Half molecule, half atom: a lower bound for (t, t, p̄)

With rounded mass ratios and Coulomb forces alone, (t, t, p̄) has masses 3, 3 and 1 and charges 1, 1 and −1. In the 3D continuum (ħ = 1),
H = p₁²/6 + p₂²/6 + p₃²/2 + 1/r₁₂ − 1/r₁₃ − 1/r₂₃.
E is the bottom of the spectrum at zero total momentum, with no exchange symmetry imposed.

Final and intermediate bounds are rounded outwards (lower ones down, upper ones up), with their coefficients and those of P rounded in the safe direction. Gaps come from the printed bounds.

1. The split. H is the sum of a molecule with 1 and 2 fixed and an atom with 3 fixed, so E is at least the sum of their lowest energies:
H′ = p₃²/2 + 0.76(1.05/r₁₂ − 1/r₁₃ − 1/r₂₃),
H″ = p₁²/6 + p₂²/6 + 0.202/r₁₂ − 0.24/r₁₃ − 0.24/r₂₃.
By scaling, H′ is at least 0.76² times the least value of ε + 1.05/R, where ε is the lowest level of h = −∇²/2 − 1/r₁ − 1/r₂ with centres R apart.

2. The molecule at a few distances. Put ξ = (r₁ + r₂)/R, η = (r₂ − r₁)/R, x = η² and ψ = (ξ + c)^σ·e^(−pξ)P(x), with σ = 2R/(2p) − 1. Then hψ/ψ + 2p²/R² = (GP/P − f)/(2r₁r₂), where y = 1/(ξ + c),
f = σ[2pc + σ + 1 − 2(p(c² − 1) + cσ)y + (σ − 1)(c² − 1)y²] and GP = (1 − x)(p²P − 2P′ − 4xP″) + 4xP′.
By Barta's inequality, P > 0 and GP ≥ P·max f prove that h is at least −2p²/R². P comes from the power series, and a polynomial is nonnegative on [0, 1] if its coefficients' running sums are.
R = 1.1, p = 0.928: σ = 2.2/1.856 − 1 ≈ 0.18534, and c = 0.92 gives f ≤ 0.5362 − 0.0103y + 0.0232y² ≤ 0.5372 for 0 < y ≤ 1/1.92. P = 1 + 0.16x has GP − 0.5372P = 0.003984 + 0.15065344x − 0.13778944x² ≥ 0. So R²ε ≥ −1.722368.
R = 2.5, p = 1.77: σ = 5/3.54 − 1 ≈ 0.41243, and c = 0.9 gives f ≤ 1.897 − 0.028y + 0.047y² ≤ 1.897 for 0 < y ≤ 1/1.9. P = 1 + 0.617x + 0.111x² has GP − 1.897P = 0.0019 − 0.0003497x + 0.4241856x² − 0.3477519x³ ≥ 0. So R²ε ≥ −6.2658.
R = 4.8, p = 2.93: σ = 9.6/5.86 − 1 ≈ 0.63823, and c = 0.9 gives f ≤ 4.412 − 0.022y + 0.044y² ≤ 4.413 for 0 < y ≤ 1/1.9. P = 1 + 2.08x + 1.04x² + 0.24x³ has GP − 4.413P = 0.0119 + 0.092652x + 0.082184x² + 2.15296x³ − 2.060376x⁴ ≥ 0. So R²ε ≥ −17.1698.
R = 9.7, p = 5.36: σ = 19.4/10.72 − 1 ≈ 0.80970, and c = 0.928 gives f ≤ 9.521 − 0.011y + 0.022y² ≤ 9.522 for 0 < y ≤ 1/1.928. P = 1 + 9.6x + 17.7x² + 13.9x³ + 6.14x⁴ + 1.79x⁵ has GP − 9.522P = 0.0076 + 0.86336x + 1.17036x² − 1.56828x³ − 0.426776x⁴ + 54.88186x⁵ − 51.425984x⁶ ≥ 0. So R²ε ≥ −57.4592.

3. Between them. R²ε is concave, since in units of R the operator R²h is linear in R. So it lies above its chords, and for U = ε + 1.05/R:
R ≤ 0.75: the united atom gives R²ε ≥ −2R², and U ≥ −0.6.
0.75 to 1.1: R²ε ≥ 0.155 − 1.707R, so U ≥ 0.155/R² − 0.657/R ≥ −0.601, with the minimum at R = 0.75.
1.1 to 2.5: R²ε ≥ 1.848 − 3.246R, so U ≥ 1.848/R² − 2.196/R ≥ −0.653, with the minimum at R ≈ 1.68.
2.5 to 4.8: R²ε ≥ 5.586 − 4.741R, so U ≥ 5.586/R² − 3.691/R ≥ −0.610, with the minimum at R ≈ 3.03.
4.8 to 9.7: R²ε ≥ 22.300 − 8.223R, so U ≥ 22.300/R² − 7.173/R ≥ −0.577, with the minimum at R ≈ 6.22.
R ≥ 9.7: ε rises with R (Lieb and Simon), so U ≥ −57.4592/9.7² ≥ −0.611.
So H′ ≥ −0.76²·0.653 ≥ −0.3772.

4. The atom. Without 0.202/r₁₂ the ground state is exp(−0.72r₁₃ − 0.72r₂₃), at −0.0864 − 0.0864 = −0.1728, and the next level is 0.0648 higher. The bare ground state has ⟨r₁₂⟩ = 35/(16·0.72) = 875/288, so by Cauchy–Schwarz 0.202/r₁₂ is at least 0.202/(875/288) times its projector. That lifts this one state and leaves the next level where it is.
H″ ≥ −0.1728 + min(0.202/(875/288), 0.0648) = −0.108. Together, E ≥ −0.3772 − 0.108 = −0.4852.

5. Bazley's bound on the whole of H. With p₃² dropped, the bare state exp(−3r₁₃ − 3r₂₃) has ⟨r₁₂⟩ = 35/48, and the same projection gives E ≥ −3 + min(1/(35/48), 9/8) = −1.875.

6. A trial state. Any state's mean energy bounds E from above. Put r₁₂ = x + y, r₁₃ = x + z, r₂₃ = y + z, with volume r₁₂r₁₃r₂₃ dx dy dz. For the weight exp(−αx − βy − γz), let Π = αβγ. In units of 1/Π³, the overlap (the integral of 1) is 2(α + β + γ)(αβ + αγ + βγ) − 4Π, and the integral of 1/r₁₂ is 2α²β² + (α + β + γ)Π. By parts, ψ = e^(−F) has ⟨p²⟩ = ⟨∇²F⟩/2. Between two exponentials with exponents a, b and a′, b′ at a particle, its p² gives (a + b)(a′ + b′) − (ab′ + a′b)(1 − cos θ), with θ the angle there, and the integral of 1 − cos θ₁ is 4α²(β + γ). Take ψ = φ + χ, with φ = exp(−r₁₂ − 13r₁₃ − 3r₂₃) and χ = exp(−r₁₂ − 3r₁₃ − 13r₂₃).
φ² has (α, β, γ) = (28, 8, 32), Π = 7168 and overlap 2·68·1376 − 4·7168 = 158464. 1/r₁₂ gives 2·224² + 487424 = 587776, 1/r₁₃ gives 2·896² + 487424 = 2093056 and 1/r₂₃ gives 2·256² + 487424 = 618496.
Then p₁² gives 587776 + 13·2093056 = 27797504, p₂² gives 587776 + 3·618496 = 2443264 and p₃² gives 13·2093056 + 3·618496 = 29065216. The kinetic energy is (1/6)·27797504 + (1/6)·2443264 + (1/2)·29065216 = 19572736 and the net attraction is −587776 + 2093056 + 618496 = 2123776.
φχ has (α, β, γ) = (18, 18, 32), Π = 10368 and overlap 2·68·1476 − 4·10368 = 159264. 1/r₁₂ gives 2·324² + 705024 = 914976, 1/r₁₃ gives 2·576² + 705024 = 1368576 and 1/r₂₃ gives 2·576² + 705024 = 1368576. The three 1 − cos θ give 64800, 64800 and 147456.
Then p₁² gives 56·159264 − 16·64800 = 7881984, p₂² gives 56·159264 − 16·64800 = 7881984 and p₃² gives 256·159264 − 178·147456 = 14524416. The kinetic energy is (1/6)·7881984 + (1/6)·7881984 + (1/2)·14524416 = 9889536 and the net attraction is −914976 + 1368576 + 1368576 = 1822176.
χ² mirrors φ², so φχ counts with the relative weight (56/81)³ ≈ 0.3304525. The sums are about 211093 for the norm, 22840800 for the kinetic energy and 2725920 for the attraction.
Multiplying the exponents by λ gives ⟨H⟩ ≤ 108.21λ² − 12.913λ. At λ ≈ 0.05967, E ≤ −12.913²/(4·108.21) ≤ −0.3852.

Result: −0.4852 ≤ E ≤ −0.3852. Relative to the trial state's total binding, 0.3852, the gaps are 26.0% (molecule plus atom) and 387% (Bazley). A large basis gives −0.4003 (uncertified), 0.0849 above the lower bound and 0.0151 below the upper.